The one-dimensional soft-Coulomb model of [H–Be–H]³⁺

Three electrons on a continuous line repel by w(r) = 1/√(r² + 1), in atomic units. Fixed nuclei of charges 1, 4 and 1 at x = −4, 0 and 4 attract each with v(x) = −1/√((x + 4)² + 1) − 4/√(x² + 1) − 1/√((x − 4)² + 1). E is the lowest doublet, and E′ the lowest quartet. Nuclear repulsion is not included.

Bounds, including those on v, orbital energies and Onsager's cost, are rounded outwards (lower ones down, upper ones up). Gaps and the percentage recovered come from the printed numbers.

Cutting the line at ±10 with Neumann conditions can only lower E, and v ≥ −0.634 outside. With one, two or three electrons out there, their repulsion dropped and the rest bounded as below, the energy is at least −6.613 − 0.634 = −7.247, −3.706 − 2 × 0.634 = −4.974 or −3 × 0.634 = −1.902. So a lower bound for |x| < 10 holds on the whole line, up to −7.247.

At the nuclei, v(0) = −1/√17 − 4 − 1/√17 = −4.485 and v(4) = −1/√65 − 4/√17 − 1 = −2.094. Inside the cuts, orbitals 1 to 5 have energies of at least −3.706, −2.548, −2.031, −1.801, −1.530. Dropping w gives E ≥ −2 × 3.706 − 2.548 = −9.960.

Onsager: w is positive definite, so the three electrons with countercharges 0.3, 2 and 0.3 at −4, 0 and 4 have energy ≥ 0, self-terms included. In place of their repulsion, v becomes −0.7/√((x + 4)² + 1) − 2/√(x² + 1) − 0.7/√((x − 4)² + 1), at a cost of ½(3 + 0.3² + 2² + 0.3²)w(0) + 1.2w(4) + 0.09w(8) ≤ 3.893. The new levels inside the cuts give E ≥ −2 × 1.838 − 1.221 − 3.893 = −8.790, recovering 62% of w's effect (about 1.88).

A preliminary trial state gives E ≤ −8.07. Bazley's inequality w ≥ P[P(w + c)⁻¹P]⁻¹P − c holds for any projection P and shift c > 0. If P keeps the orbital products with energy under the cutoff −8.07 + 3c, all others stay at or above −8.07, and a finite matrix gives the bound. Projected singly, the pairs in the orbitals (1,1,2), even or odd under exchange, would trade means for harmonic means:
pair | number | ⟨w⟩ | 1/⟨1/(w + 0.2)⟩ − 0.2
(1,1) even | 1 | 0.812 | 0.778
(1,2) odd | 1.5 | 0.641 − 0.086 ≈ 0.555 | 0.518
(1,2) even | 0.5 | 0.641 + 0.086 ≈ 0.727 | 0.670
First order is about −9.960 + 0.812 + 1.5 × 0.555 + 0.5 × 0.727 ≈ −7.952. The cutoff −7.47 keeps 21 doublets and gives −8.096. The best trial state's main configurations in the first eight orbitals have these uncertified weights.
orbitals | energy | in that matrix's lowest state | in the best trial state
(1,1,2) | −2 × 3.706 − 2.548 = −9.960 | 0.7791 | 0.7710
(1,1,4) | −2 × 3.706 − 1.801 = −9.213 | 0.2049 | 0.2095
(1,2,3) | −3.706 − 2.548 − 2.031 = −8.285 | 0.0145 | 0.0162
(1,2,5) | −3.706 − 2.548 − 1.530 = −7.784 | 0.0010 | 0.0013
(2,2,4) | −2 × 2.548 − 1.801 = −6.897 | left out | 0.0006
(1,3,4) | −3.706 − 2.031 − 1.801 = −7.538 | 0.0002 | 0.0003
all others | – | 0.0003 | 0.0011

Rayleigh–Ritz with walls at ±10 gives upper bounds, and gaps are relative to w's effect, 1.88.
c | cutoff | Neumann states | lower | upper | gap | time
0.2 | −7.47 | 21 | −8.096 | −8.076 | 1.1% | 30 ms
0.5 | −6.57 | 52 | −8.0866 | −8.0784 | 0.44% | 40 ms
1 | −5.07 | 174 | −8.0818 | −8.0795 | 0.12% | 50 ms
2 | −2.07 | 901 | −8.08028 | −8.07994 | 0.018% | 0.36 s
With fewer states, Neumann cuts at ±5 give −8.112 inside but only −8.216 outside, and walls there give −8.059. Neumann cuts at ±7 give −8.082 inside and −7.586 outside, and walls there give −8.079. Altogether −8.08028 ≤ E ≤ −8.07994.

The same method encloses the other state.
state | bound without w (inside the cuts) | main orbitals and weight | lower | upper | minus E
lowest quartet | −8.285 | (1,2,3), 81% | −7.080764 | −7.080715 | [0.999176, 0.999565]

Moving the three nuclei gives:
spacings | nuclear repulsion | that plus E | E′ − E
3, 3 | 8w(3) + w(6) = 2.6942 | [−5.92589, −5.92511] | [1.00481, 1.00581]
3.5, 3.5 | 8w(3.5) + w(7) = 2.3392 | [−5.98157, −5.98077] | [0.99108, 0.99209]
4, 4 | 8w(4) + w(8) = 2.0643197 | [−6.01597, −6.01562] | [0.999176, 0.999565]
4.5, 4.5 | 8w(4.5) + w(9) = 1.8459 | [−6.04035, −6.03954] | [1.01309, 1.01443]
5.5, 5.5 | 8w(5.5) + w(11) = 1.5216 | [−6.0777, −6.0752] | [1.03706, 1.04021]
The total falls at each step outwards.